Beyond T2 with three-electron density matrices: HSiO⁻, (6e, 5o)

The model geometry is Cs, with these bond lengths in Å: Si–O 1.58; Si–H 1.65. Angle: H–Si–O 107°. H is the Coulomb Hamiltonian of 6 electrons in the 5 natural orbitals of a ¹A′ CASSCF/cc-pVDZ solution, with 9 inner orbitals (8 a′, 1 a″) kept full. This finite model is defined by its integrals in double precision, and its lower bounds say nothing about the continuum.

Orbitals (Cs labels; main atomic weights):
1 (a′): σ(Si–O, Si–H); Si 3s 72%, Si 3p 13%
2 (a′): σ(Si–O); O 2p 73%, Si 3p 18%
3 (a″): π(Si–O); O 2p 74%, Si 3p 25%
4 (a″): π*(Si–O); Si 3p 63%, O 2p 25%, non-valence 12%
5 (a′): σ*(Si–O); Si 3p 40%, Si 3s 15%, O 2p 13%, non-valence 21%

The determinant Φ with occupations |22200⟩ lies at −364.3403 hartree. E is H's lowest singlet eigenvalue, in millihartree (mEh) from there, and −E will be called the correlation energy. How much of the gap that the two-electron conditions leave do the four three-electron conditions close, and which of them matter?

Energy bounds are rounded outwards (lower ones down, upper ones up). The gaps and percentages that follow come from the printed numbers, and are rounded up where marked ≤.

⟨H⟩ is linear in the one- and two-electron density matrices (the moments), so its minimum under conditions that every state obeys is a lower bound, here certified in interval arithmetic. The minimizing moments are called the optimum. With annihilators a, occupations n = a†a and their total N, ⟨B†B⟩ ≥ 0 for any linear combination B of monomials aa (D), a†a† (Q) or a†a (G). For aaa (T1) or a†aa (T2), the three-electron terms cancel in ⟨B†B + BB†⟩ ≥ 0. The moments are spin-invariant, and obey the sum rules ⟨X(N − 6)⟩ = ⟨XS_z⟩ = 0 for X = 1 or a†a.

Full CI (28 ¹A′ functions) gives a state Ψ with the leading weights |22200⟩ 0.957, |22020⟩ 0.022, |21111⟩ 0.013, |20202⟩ 0.0054, |12111⟩ 0.00057, |20022⟩ 0.00048. Ψ proves E ≤ −68.1384 and is numerically exact, so a lower bound's gap to that is its own slack. With two-electron moments alone:
conditions | E ≥ | gap | gap over −E | seconds
DQG | −70.16 | 2.0216 | 3.0% | 0.1
DQG+T1 | −69.228 | 1.0896 | 1.6% | 0.2
DQG+T1+T2 | −68.2422 | 0.1038 | 0.15% | 0.4

T1 and T2 each ask only that a sum of two squares be positive. With three-electron moments as further unknowns, each square can be held positive alone: ⟨B†B⟩ ≥ 0 for B of type aaa (D3) and a†a†a† (Q3), which add up to T1, and a†aa (E3) and a†a†a (F3), which add up to T2. The sum rules, now also with X = a†a†aa, tie the 20 electron triples to the 15 pairs. The unknowns grow from 106 to 557, and the new conditions are matrices of these sizes, by spatial symmetry.
operators | a′ | a″
D3, Q3, spin 1/2 | 20 | 20
D3, Q3, spin 3/2 | 4 | 6
E3, F3, spin 1/2 | 63 | 62
E3, F3, spin 3/2 | 24 | 26

Each line below adds some of them to DQG+T1+T2. An eigenvalue is the least value of a condition's mean square over B with coefficients of norm 1, and the last column has those below −10⁻⁵ of the conditions left out, at the optimum found. That optimum is uncertified. Its three-electron moments do not enter ⟨H⟩ and need not be unique, so one violated inequality can sometimes be mended at no cost, even where the whole condition cannot.
added | E ≥ | gap over −E | share of the DQG+T1+T2 gap closed | seconds | eigenvalues
D3 and Q3 | −68.2165 | 0.11% | 25% | 0.8 | E3 −0.0013, F3 −0.0015
E3 | −68.1388 | 0.00059% | 99.6% | 1.9 | –
F3 | −68.1385 | ≤ 0.00015% | 99.9% | 1.1 | –
E3 and F3 | −68.1385 | ≤ 0.00015% | 99.9% | 1.6 | –
all four | −68.1385 | ≤ 0.00015% | 99.9% | 1.4 | –

With D3 and Q3, the optimum violates F3, for example on orbitals 2 [σ(Si–O)], 3 [π(Si–O)], 4 [π*(Si–O)] and 5 [σ*(Si–O)]. Take B₁ = a†₄↓a†₅↑a₃↓, B₂ = a†₄↑a†₅↑a₃↑ and B₃ = a†₂↓a†₅↑a₅↓.
rounded mean of | Ψ | optimum
B₁†B₁ = n₃↓(1−n₄↓)(1−n₅↑) = n₃↓ − n₃↓n₄↓ − n₃↓n₅↑ + n₃↓n₄↓n₅↑ | 0.96146 | 0.96127
B₂†B₂ = n₃↑(1−n₄↑)(1−n₅↑) | 0.95944 | 0.95922
B₃†B₃ = (1−n₂↓)(1−n₅↑)n₅↓ | 0.00642 | 0.00628
B₁†B₂ = −(1−n₅↑)a†₃↓a†₄↑a₄↓a₃↑ | 0.00299 | 0.00269
B₁†B₃ = −(1−n₅↑)a†₂↓a†₃↓a₅↓a₄↓ | 0.04483 | 0.04503
B₂†B₃ = −(1−n₅↑)a†₂↓a†₃↑a₅↓a₄↑ | 0.06386 | 0.06415
For B = 2B₁ + 3B₂ − 42B₃, the last column gives ⟨B†B⟩ = 4×0.96127 + 9×0.95922 + 1764×0.00628 + 12×0.00269 − 168×0.04503 − 252×0.06415 = −0.14258, against 0.21740 in Ψ. T2 lets this pass, because the optimum's ⟨BB†⟩ is about 11, which makes up for it. Imposing this 3×3 block alone gives E ≥ −68.2013, closing 19% of the gap of that rung.

The optima can be compared with Ψ. In this selection, n with no arrow counts both spins, and S is an orbital's spin.
rounded mean of | Ψ | all four | DQG+T1+T2 | DQG
n₁ | 1.998 | 1.998 | 1.998 | 1.998
n₂ | 1.974 | 1.974 | 1.974 | 1.973
n₃ | 1.941 | 1.941 | 1.941 | 1.936
n₄ | 0.060 | 0.060 | 0.060 | 0.064
n₅ | 0.027 | 0.027 | 0.027 | 0.029
a†₄↑a†₄↓a₃↓a₃↑ | −0.146 | −0.146 | −0.146 | −0.153
a†₅↑a†₅↓a₂↓a₂↑ | −0.075 | −0.075 | −0.076 | −0.081
a†₄↑a†₄↓a₁↓a₁↑ | −0.021 | −0.021 | −0.021 | −0.025
S₂·S₅ | −0.009 | −0.009 | −0.009 | −0.009
S₃·S₄ | −0.009 | −0.009 | −0.009 | −0.008

So −68.1385 ≤ E ≤ −68.1384. The three-electron conditions close the gap to 0.0001 mEh, for 3.5 times the run time.